A lower bound from an effective Hamiltonian: 4 electrons in 4 orbitals of the molecule CNC=C=O with its C3–C4 bond stretched to 2.65 Å

The molecule C₃H₅NO (SMILES CNC=C=O, with its heavy atoms numbered from the left), with its C3–C4 bond stretched from 1.30 to 2.65 Å. Bond lengths in Å: N–C3 1.42. We keep 4 electrons in 4 localized RHF/6-31G orbitals, and freeze the other 34. Filled in the mean field: 1 = σ(N–C3), 2 = sp(C3). Empty: 3 = p(C3), 4 = σ*(N–C3).
H = Σ h_pq E_pq + ½ Σ (pq|rs) (E_pq E_rs − δ_qr E_ps), where E_pq = a†_p↑ a_q↑ + a†_p↓ a_q↓. It is defined by these rounded integrals, in millihartree, with h_pq = h_qp and (pq|rs) = (qp|rs) = (rs|pq). Any others are small, and are set to zero.
h11 = −2471, h22 = −1903, h33 = −1757, h44 = −1462, h12 = −137, h13 = −7, h14 = 123, h23 = −4, h24 = 76, h34 = −17
(11|11) = 758, (11|22) = 425, (11|33) = 491, (11|44) = 674, (22|22) = 666, (22|33) = 525, (22|44) = 475, (33|33) = 569, (33|44) = 519, (44|44) = 660
(12|12) = 18, (13|13) = 22, (14|14) = 167, (23|23) = 67, (24|24) = 39, (34|34) = 35
(11|12) = 8, (11|13) = 4, (11|14) = 59, (11|23) = 2, (11|24) = −51, (11|34) = −5, (22|12) = 18, (22|13) = 1, (22|14) = −101, (22|24) = 9, (22|34) = −7, (33|12) = 12, (33|13) = 1, (33|14) = −75, (33|24) = −7, (33|34) = −8, (44|12) = 6, (44|13) = 2, (44|14) = 17, (44|24) = −32, (44|34) = −5
(12|13) = 1, (12|14) = −17, (12|24) = −20, (13|14) = 1, (13|23) = 18, (13|24) = −1, (13|34) = −20, (14|23) = 2, (14|24) = −13, (23|24) = −2, (23|34) = −21, (24|34) = −1

The aim is a lower bound on the lowest singlet level from a small matrix. The search is for the few configurations that have to be treated exactly. The exact low levels and their states were computed first, by diagonalization. No proof relies on them, but they were used to pose the problem, and help to choose where to start, which bounds to try or keep and when to stop. A ket such as |2ud0⟩ is the normalized, spin-adapted configuration with those occupations n1, n2, …, where u and d are single electrons that raise and lower the running spin by ½ (Condon–Shortley phases, creators in orbital order). Numbers are shown rounded, so 0.00 need not be exactly zero, and bounds are rounded outwards. Any number whose inputs aren't all shown comes from unrounded values, and a list of the lowest or largest may stop within a tie.

Setting up
E₁ ≤ E₂ ≤ … are the levels of H on the 20 singlet configurations of 4 electrons.
Measure energies from ⟨2200|H|2200⟩ = 2h11 + 2h22 + (11|11) + (22|22) + 4(11|22) − 2(12|12) = −2·2471 − 2·1903 + 758 + 666 + 4·425 − 2·18 = −5660. The mean field of |2200⟩, F_pq = h_pq + Σ_r n_r [(pq|rr) − ½(pr|rq)], has F11 = −881, F22 = −405, F33 = 186, F44 = 630, F12 = −111 and F34 = −40, with the rest at most 1 in size.
The lowest diagonal energies:
  |2200⟩ at 0
  ⟨2ud0|H|2ud0⟩ = F33 − F22 − (22|33) + 2(23|23) = 186 + 405 − 525 + 2·67 = 200 (sp(C3) → p(C3))
  ⟨2020|H|2020⟩ = 2F33 − 2F22 + (22|22) + (33|33) − 4(22|33) + 2(23|23) = 2·186 + 2·405 + 666 + 569 − 4·525 + 2·67 = 451 (sp(C3)² → p(C3)²)
  ⟨u2d0|H|u2d0⟩ = F33 − F11 − (11|33) + 2(13|13) = 186 + 881 − 491 + 2·22 = 620 (σ → p(C3))
  |2u0d⟩ at 638

Round 1
Gershgorin's theorem, with positive weights w, comes from a square (w_g c_f ± w_f c_g)² in the amplitudes of each two coupled configurations. Outside a chosen model space, it puts H above the diagonal matrix G_f = H_ff − R_f/w_f, with R_f = Σ |H_fg| w_g over the others outside. If the model space has m configurations, then by min-max level m + 1 is at least the lowest row G_f.
Take |2200⟩ as the model space. To reach a target t, start at w = 1 and keep raising each weight to the first whole number above R_f/(H_ff − t).
Take the target t = 90, the best for the fold below of ten that were tried, each raised by bisection as far as limited weights allow. Two rows fall short, needing 471/110 = 4.3 for |2ud0⟩ and 579/361 = 1.6 for |2020⟩. The weights settle at 8 for |2ud0⟩; 3 for |2020⟩ and |u2d0⟩; 2 for |2u0d⟩, |ud20⟩, |20ud⟩ and |udud⟩; 1 elsewhere. For example:
  |2ud0⟩: 200 − (135·3 to |u2d0⟩ + 167 to |0ud2⟩ + 266 to 13 others)/8 = 95
Solving numerically puts the best energy e for the fold below near −43. For comparison, first take e = 0.
Let i and j run over a model space, and on the span of the other configurations let H be at least a diagonal matrix with entries b_f > e. Completing the square in their amplitudes folds them into the effective Hamiltonian M_ij = H_ij − Σ_f H_if H_fj/(b_f − e) (Löwdin's partitioning). As H − e has no more negative eigenvalues than M − e, and M falls as e rises, level k is at least the lesser of e and M's k-th eigenvalue.
Fold into |2200⟩, with b_f = G_f and e = 0. The largest terms:
  |2020⟩: coupling 67; H_ff = 451, b_f − e = 169
  |2002⟩: coupling 39; H_ff = 1574, b_f − e = 998
  |ud20⟩: coupling −25; H_ff = 727, b_f − e = 192
  |0202⟩: coupling 167; H_ff = 2078, b_f − e = 1628
Then:
  M11 = 0 − 67²/169 − 167²/1628 − 25²/192 − … = −49.8
So E₁ ≥ −49.8. As e falls from 0, M rises at the rate Σ H_1f²/(b_f − e)² = 0.19 at first, so the two meet below −49.8/1.19 = −41, rounded up.
Fold into |2200⟩, with b_f = G_f and e = −43. The largest terms:
  |2020⟩: coupling 67; H_ff = 451, b_f − e = 212
  |2002⟩: coupling 39; H_ff = 1574, b_f − e = 1041
  |ud20⟩: coupling −25; H_ff = 727, b_f − e = 235
  |0202⟩: coupling 167; H_ff = 2078, b_f − e = 1671
Then:
  M11 = 0 − 67²/212 − 167²/1671 − 25²/235 − … = −43.2
So E₁ ≥ −43.2.
A configuration with the coupling v to M's eigenvector costs the bound v²/(b_f − e), against a second-order estimate of v²/(H_ff − e). Moving it into the model space should save about the difference, but moving in a low configuration may instead raise every b_f.
Candidates:
  |2ud0⟩: H_ff = 200, v = −1.4, cost 0.014, estimate 0.008
  |2020⟩: H_ff = 451, v = 67, cost 21, estimate 9.1
  |u2d0⟩: H_ff = 620, v = −1.4, cost 0.012, estimate 0.003
  |0202⟩: H_ff = 2078, v = 167, cost 17, estimate 13
Moving in each one, with a new scan of the targets for each:
  |2ud0⟩, with t = 280: E₁ ≥ −36.11
  |2020⟩, with t = −10: E₁ ≥ −28.18
  |u2d0⟩, with t = 140: E₁ ≥ −42.68
  |0202⟩, with t = 90: E₁ ≥ −40.30

Round 2
Take |2200⟩ and |2020⟩ as the model space.
Take the target t = −10. One row falls short, needing 470/210 = 2.2 for |2ud0⟩. The weights settle at 3 for |2ud0⟩; 2 for |u2d0⟩; 1 elsewhere. For example:
  |2ud0⟩: 200 − (135·2 to |u2d0⟩ + 167 to |0ud2⟩ + 168 to 12 others)/3 = −2
Fold into |2200⟩ and |2020⟩, with b_f = G_f and e = −28.18. The largest terms:
  |2u0d⟩: couplings 0, −30; H_ff = 638, b_f − e = 184
  |20ud⟩: couplings −2.8, −51; H_ff = 952, b_f − e = 378
  |ud20⟩: couplings −25, −174; H_ff = 727, b_f − e = 288
  |0202⟩: couplings 167, 0; H_ff = 2078, b_f − e = 1682
  |0022⟩: couplings 0, 167; H_ff = 2457, b_f − e = 2210
Then:
  M11 = 0 − 167²/1682 − 25²/288 − 39²/1244 − … = −20.99
  M22 = 451 − 174²/288 − 167²/2210 − 51²/378 − … = 315.28
  M12 = 67 − 25·174/288 − 39·35/1244 − 2.8·51/378 + … = 49.66
M's lower triangle:
  |2200⟩: −20.99
  |2020⟩: 49.66, 315.28
Its eigenvalues are −28.17 and 322.46. So E₁ ≥ −28.18.
The eigenvector for E₁ is (0.99, −0.14). Candidates:
  |2ud0⟩: H_ff = 200, v = −1.2, cost 0.054, estimate 0.006
  |2002⟩: H_ff = 1574, v = 33.6, cost 0.91, estimate 0.70
  |u2d0⟩: H_ff = 620, v = −1.4, cost 0.007, estimate 0.003
  |ud02⟩: H_ff = 1557, v = 18.2, cost 0.34, estimate 0.21
  |0202⟩: H_ff = 2078, v = 165, cost 16, estimate 13
Moving in each pair, with a new scan of the targets for each, but keeping equal weights where they do nearly as well:
  |2ud0⟩ and |2002⟩, with equal weights: E₁ ≥ −27.74
  |2ud0⟩ and |u2d0⟩, with equal weights: E₁ ≥ −28.05
  |2ud0⟩ and |ud02⟩, with equal weights: E₁ ≥ −27.26
  |2ud0⟩ and |0202⟩, with equal weights: E₁ ≥ −25.15
  |2002⟩ and |u2d0⟩, with t = 80: E₁ ≥ −27.80
  |2002⟩ and |ud02⟩, with t = −10: E₁ ≥ −27.09
  |2002⟩ and |0202⟩, with t = −10: E₁ ≥ −25.19
  |u2d0⟩ and |ud02⟩, with t = 80: E₁ ≥ −27.32
  |u2d0⟩ and |0202⟩, with t = 80: E₁ ≥ −25.17
  |ud02⟩ and |0202⟩, with t = −10: E₁ ≥ −25.15

Round 3
Take |2200⟩, |2020⟩, |2ud0⟩ and |0202⟩ as the model space. Equal weights give:
  |u2d0⟩: 620 − (154 to |02ud⟩ + 59 to |uudd⟩ + 39 to |u0d2⟩ + 113 to 10 others) = 255
  |2u0d⟩: 638 − (138 to |ud02⟩ + 79 to |u20d⟩ + 58 to |2002⟩ + 70 to 8 others) = 293
  |ud20⟩: 727 − (159.8 to |0220⟩ + 128 to |0u2d⟩ + 51.6 to |udud⟩ + 121.1 to 10 others) = 266.5
The other 13 rows are at least 469. So E₅ ≥ 255.
Fold into |2200⟩, |2020⟩, |2ud0⟩ and |0202⟩, with b_f = G_f and e = −25.15. The largest terms:
  |2u0d⟩: couplings 0, −30, −37, 24; H_ff = 638, b_f − e = 318
  |u2d0⟩: couplings −1.4, 0, 135, 0; H_ff = 620, b_f − e = 280
  |ud20⟩: couplings −25, −174, 1, 0; H_ff = 727, b_f − e = 292
  |ud02⟩: couplings 18, 0, 0, −133; H_ff = 1557, b_f − e = 1103
  |0ud2⟩: couplings 0, 0, 167, −4.2; H_ff = 2242, b_f − e = 1984
  |0022⟩: couplings 0, 167, 0, 67; H_ff = 2457, b_f − e = 2274
Then:
  M11 = 0 − 25²/292 − 39²/1263 − 22²/1119 − … = −4.22
  M22 = 451 − 174²/292 − 167²/2274 − 51²/506 − … = 320.99
  M33 = 200 − 135²/280 − 167²/1984 − 37²/318 − … = 111.82
  M44 = 2078 − 133²/1103 − 59²/871 − 67²/2274 − … = 2050.21
  M12 = 67 − 25·174/292 − 39·35/1263 − 22·18/1119 + … = 50.08
M's lower triangle:
  |2200⟩: −4.22
  |2020⟩: 50.076, 320.985
  |2ud0⟩: −1.01, −8.44, 111.816
  |0202⟩: 168.00, −3.21, 3.98, 2050.21
Its eigenvalues are −25.14, 111.47, 328.59 and 2063.87. So E₁ ≥ −25.15.

A trial state for E₁
Let ψ be the normalized lowest state in a trial space of selected configurations, with the mean μ (an upper bound), the residual r = (H − μ)ψ and the variance σ² = |r|². Select |2200⟩, |2020⟩, |2ud0⟩ and |0202⟩. Then μ = −22.76 and σ² = 3140. Here ψ = 0.99|2200⟩ − 0.14|2020⟩ − 0.08|0202⟩ + 0.01|2ud0⟩.
The largest |r| are 32 on |2002⟩, 29 on |ud02⟩ and 29 on |0022⟩. Add all above 20, which takes the trial space from four to seven configurations. Then μ = −24.399 and σ² = 554.

Result
So E₁ lies in [−25.15, −24.3], a window of 0.85. Diagonalization gives E₁ = −24.805 and E₂ = 139 (computed).

A second case: 4 electrons in 4 orbitals of the molecule CNC=C=O with its C3–C4 bond stretched to 2.20 Å

The molecule C₃H₅NO (SMILES CNC=C=O, with its heavy atoms numbered from the left), with its C3–C4 bond stretched from 1.30 to 2.20 Å. Bond lengths in Å: N–C3 1.42. We keep 4 electrons in 4 localized RHF/6-31G orbitals, and freeze the other 34. Filled in the mean field: 1 = σ(N–C3), 2 = sp(C3). Empty: 3 = π*(N–C3), 4 = σ*(N–C3).
Now H has these integrals:
h11 = −2493, h22 = −1901, h33 = −1736, h44 = −1475, h12 = −130, h13 = 17, h14 = 95, h23 = −4, h24 = 74, h34 = −45
(11|11) = 759, (11|22) = 420, (11|33) = 490, (11|44) = 664, (22|22) = 672, (22|33) = 517, (22|44) = 488, (33|33) = 563, (33|44) = 525, (44|44) = 658
(12|12) = 17, (13|13) = 23, (14|14) = 156, (23|23) = 62, (24|24) = 42, (34|34) = 40
(11|12) = 6, (11|13) = −20, (11|14) = 75, (11|23) = 2, (11|24) = −48, (11|34) = −29, (22|12) = 17, (22|13) = 2, (22|14) = −96, (22|24) = 8, (22|34) = 24, (33|12) = 10, (33|13) = 11, (33|14) = −58, (33|23) = 22, (33|24) = −4, (33|34) = 1, (44|12) = 6, (44|13) = −17, (44|14) = 12, (44|23) = 1, (44|24) = −28, (44|34) = −12
(12|14) = −14, (12|24) = −21, (12|34) = 2, (13|14) = −13, (13|23) = 15, (13|24) = 6, (13|34) = −12, (14|23) = 3, (14|24) = −12, (14|34) = −28, (23|24) = 9, (23|34) = −17, (24|34) = 4

The aim is a lower bound on the lowest singlet level from a small matrix. The search is for the few configurations that have to be treated exactly. Again the exact levels and states were used to pose the problem, and help to choose where to start, which bounds to try or keep and when to stop.

Setting up
E₁ ≤ E₂ ≤ … are the levels of H on the 20 singlet configurations of 4 electrons.
Measure energies from ⟨2200|H|2200⟩ = 2h11 + 2h22 + (11|11) + (22|22) + 4(11|22) − 2(12|12) = −2·2493 − 2·1901 + 759 + 672 + 4·420 − 2·17 = −5711. The mean field of |2200⟩ has F11 = −911, F22 = −406, F33 = 193, F44 = 631, F12 = −107 and F34 = −51, with the rest at most 1 in size.
The lowest diagonal energies:
  |2200⟩ at 0
  ⟨2ud0|H|2ud0⟩ = F33 − F22 − (22|33) + 2(23|23) = 193 + 406 − 517 + 2·62 = 206 (sp(C3) → π*)
  ⟨2020|H|2020⟩ = 2F33 − 2F22 + (22|22) + (33|33) − 4(22|33) + 2(23|23) = 2·193 + 2·406 + 672 + 563 − 4·517 + 2·62 = 489 (sp(C3)² → π*²)
  |2u0d⟩ at 633, |u2d0⟩ at 660

Round 1
Take |2200⟩ as the model space.
Take the target t = 70, the best for the fold below of ten that were tried, each raised by bisection as far as limited weights allow. Four rows fall short, the worst needing 554/136 = 4.1 for |2ud0⟩, 721/419 = 1.7 for |2020⟩ and 619/590 = 1.0 for |u2d0⟩. The weights settle at 8 for |2ud0⟩; 4 for |2020⟩; 3 for |u2d0⟩; 2 for |2u0d⟩, |ud20⟩, |20ud⟩ and |udud⟩; 1 elsewhere. For example:
  |2ud0⟩: 206 − (127·3 to |u2d0⟩ + 156 to |0ud2⟩ + 492 to 12 others)/8 = 77
Solving numerically puts the best energy e for the fold below near −41. For comparison, first take e = 0.
Fold into |2200⟩, with b_f = G_f and e = 0. The largest terms:
  |2020⟩: coupling 62; H_ff = 489, b_f − e = 174
  |2002⟩: coupling 42; H_ff = 1536, b_f − e = 685
  |ud20⟩: coupling −21; H_ff = 774, b_f − e = 70
  |0202⟩: coupling 156; H_ff = 2157, b_f − e = 1598
Then:
  M11 = 0 − 62²/174 − 156²/1598 − 21²/70 − … = −49.2
So E₁ ≥ −49.2. As e falls from 0, M rises at the rate Σ H_1f²/(b_f − e)² = 0.24 at first, so the two meet below −49/1.24 = −39.
Fold into |2200⟩, with b_f = G_f and e = −41. The largest terms:
  |2020⟩: coupling 62; H_ff = 489, b_f − e = 215
  |2002⟩: coupling 42; H_ff = 1536, b_f − e = 726
  |ud20⟩: coupling −21; H_ff = 774, b_f − e = 111
  |0202⟩: coupling 156; H_ff = 2157, b_f − e = 1639
Then:
  M11 = 0 − 62²/215 − 156²/1639 − 21²/111 − … = −41.8
So E₁ ≥ −41.8.
Candidates:
  |2ud0⟩: H_ff = 206, v = 0, cost 0, estimate 0
  |2020⟩: H_ff = 489, v = 62, cost 18, estimate 7.3
  |u2d0⟩: H_ff = 660, v = 1.4, cost 0.012, estimate 0.003
  |0202⟩: H_ff = 2157, v = 156, cost 15, estimate 11
Moving in each one, with a new scan of the targets for each:
  |2ud0⟩, with t = 270: E₁ ≥ −34.4
  |2020⟩, with t = 90: E₁ ≥ −28.2
  |u2d0⟩, with t = 120: E₁ ≥ −42.0
  |0202⟩, with t = 70: E₁ ≥ −38.6

Round 2
Take |2200⟩ and |2020⟩ as the model space.
Take the target t = 90. Two rows fall short, needing 522/116 = 4.5 for |2ud0⟩ and 619/570 = 1.1 for |u2d0⟩. The weights settle at 8 for |2ud0⟩; 3 for |u2d0⟩; 2 for |2u0d⟩, |ud20⟩, |20ud⟩ and |udud⟩; 1 elsewhere. For example:
  |2ud0⟩: 206 − (127·3 to |u2d0⟩ + 156 to |0ud2⟩ + 368 to 11 others)/8 = 93
Fold into |2200⟩ and |2020⟩, with b_f = G_f and e = −28.2. The largest terms:
  |20ud⟩: couplings 13, −126; H_ff = 967, b_f − e = 474
  |ud20⟩: couplings −21, −168; H_ff = 774, b_f − e = 435
  |u02d⟩: couplings 0, 93; H_ff = 1621, b_f − e = 1088
  |0202⟩: couplings 156, 0; H_ff = 2157, b_f − e = 1626
  |0022⟩: couplings 0, 156; H_ff = 2530, b_f − e = 2168
Then:
  M11 = 0 − 156²/1626 − 42²/873 − 21²/435 − … = −20.3
  M22 = 489 − 168²/435 − 126²/474 − 156²/2168 − … = 356.2
  M12 = 62 − 21·168/435 + 13·126/474 − 42·40/873 + … = 54.9
M's lower triangle:
  |2200⟩: −20.3
  |2020⟩: 54.9, 356.23
Its eigenvalues are −28.1 and 364.1. So E₁ ≥ −28.2.
The eigenvector for E₁ is (0.99, −0.14). Candidates:
  |2ud0⟩: H_ff = 206, v = −4.4, cost 0.16, estimate 0.083
  |20ud⟩: H_ff = 967, v = 30.4, cost 1.9, estimate 0.93
  |2002⟩: H_ff = 1536, v = 35.92, cost 1.5, estimate 0.825
  |u2d0⟩: H_ff = 660, v = 1.4, cost 0.012, estimate 0.003
  |0202⟩: H_ff = 2157, v = 154, cost 15, estimate 11
Moving in each pair, with a new scan of the targets for each, but keeping equal weights where they do nearly as well:
  |2ud0⟩ and |20ud⟩, with equal weights: E₁ ≥ −25.20
  |2ud0⟩ and |2002⟩, with equal weights: E₁ ≥ −26.10
  |2ud0⟩ and |u2d0⟩, with equal weights: E₁ ≥ −26.12
  |2ud0⟩ and |0202⟩, with t = 0.8 H_ff − 260: E₁ ≥ −23.69
  |20ud⟩ and |2002⟩, with t = 0: E₁ ≥ −25.75
  |20ud⟩ and |u2d0⟩, with t = 60: E₁ ≥ −25.01
  |20ud⟩ and |0202⟩, with t = −10: E₁ ≥ −23.10
  |2002⟩ and |u2d0⟩, with t = 70: E₁ ≥ −26.44
  |2002⟩ and |0202⟩, with t = 90: E₁ ≥ −24.54
  |u2d0⟩ and |0202⟩, with t = 0.6 H_ff − 70: E₁ ≥ −24.27

Round 3
Take |2200⟩, |2020⟩, |20ud⟩ and |0202⟩ as the model space.
Take the target t = −10. One row falls short, needing 493/216 = 2.3 for |2ud0⟩. The weights settle at 3 for |2ud0⟩; 2 for |u2d0⟩; 1 elsewhere. For example:
  |2ud0⟩: 206 − (127·2 to |u2d0⟩ + 156 to |0ud2⟩ + 210 to 10 others)/3 = −1
Fold into |2200⟩, |2020⟩, |20ud⟩ and |0202⟩, with b_f = G_f and e = −23.1. The largest terms:
  |2ud0⟩: couplings 0, 31, −29, 0; H_ff = 206, b_f − e = 22
  |2002⟩: couplings 42, 40, −144, 17; H_ff = 1536, b_f − e = 1255
  |ud20⟩: couplings −21, −168, −2, 0; H_ff = 774, b_f − e = 215
  |udud⟩: couplings −9, 1, −155, 1; H_ff = 1125.5, b_f − e = 423
  |ud02⟩: couplings 17, 0, 1, −126; H_ff = 1568, b_f − e = 975
  |u0d2⟩: couplings 0, 40, −148, 0; H_ff = 1885, b_f − e = 1528
Then:
  M11 = 0 − 21²/215 − 42²/1255 − 23²/1153 − … = −4.77
  M22 = 489 − 168²/215 − 31²/22 − 156²/2287 − … = 286.93
  M33 = 967 − 155²/423 − 29²/22 − 144²/1255 − … = 836.02
  M44 = 2157 − 126²/975 − 91²/812 − 40²/277 − … = 2116.36
  M23 = −125.87 + 31·29/22 + 40·144/1255 + 40·148/1528 + … = −74.29
M's lower triangle:
  |2200⟩: −4.773
  |2020⟩: 43.77, 286.93
  |20ud⟩: 13.97, −74.29, 836.02
  |0202⟩: 156.54, 0.13, 4.56, 2116.36
Its eigenvalues are −23.10, 283.81, 845.94 and 2127.88. So E₁ ≥ −23.1.

A trial state for E₁
Select |2200⟩, |2020⟩, |20ud⟩ and |0202⟩. Then μ = −19.56 and σ² = 3640. Here ψ = 0.99|2200⟩ − 0.13|2020⟩ − 0.07|0202⟩ − 0.03|20ud⟩.
The largest |r| are 39 on |2002⟩, 26 on |ud02⟩ and 25 on |0022⟩. Totals above each cut:
  above 30: one configuration, gain 1.0, share 43%
  above 20: three configurations, gain 1.7, share 78%
  above 10: six configurations, gain 2.1, share 97%
  above 5: eight configurations, gain 2.1, share 99%
Here the gains are second-order estimates, and the shares are parts of |r|². Add all above 10, which takes the trial space from four to 10 configurations. Then μ = −21.8 and σ² = 105.

Result
So E₁ lies in [−23.1, −21.8], a window of 1.3. Diagonalization gives E₁ = −21.977 and E₂ = 148 (computed).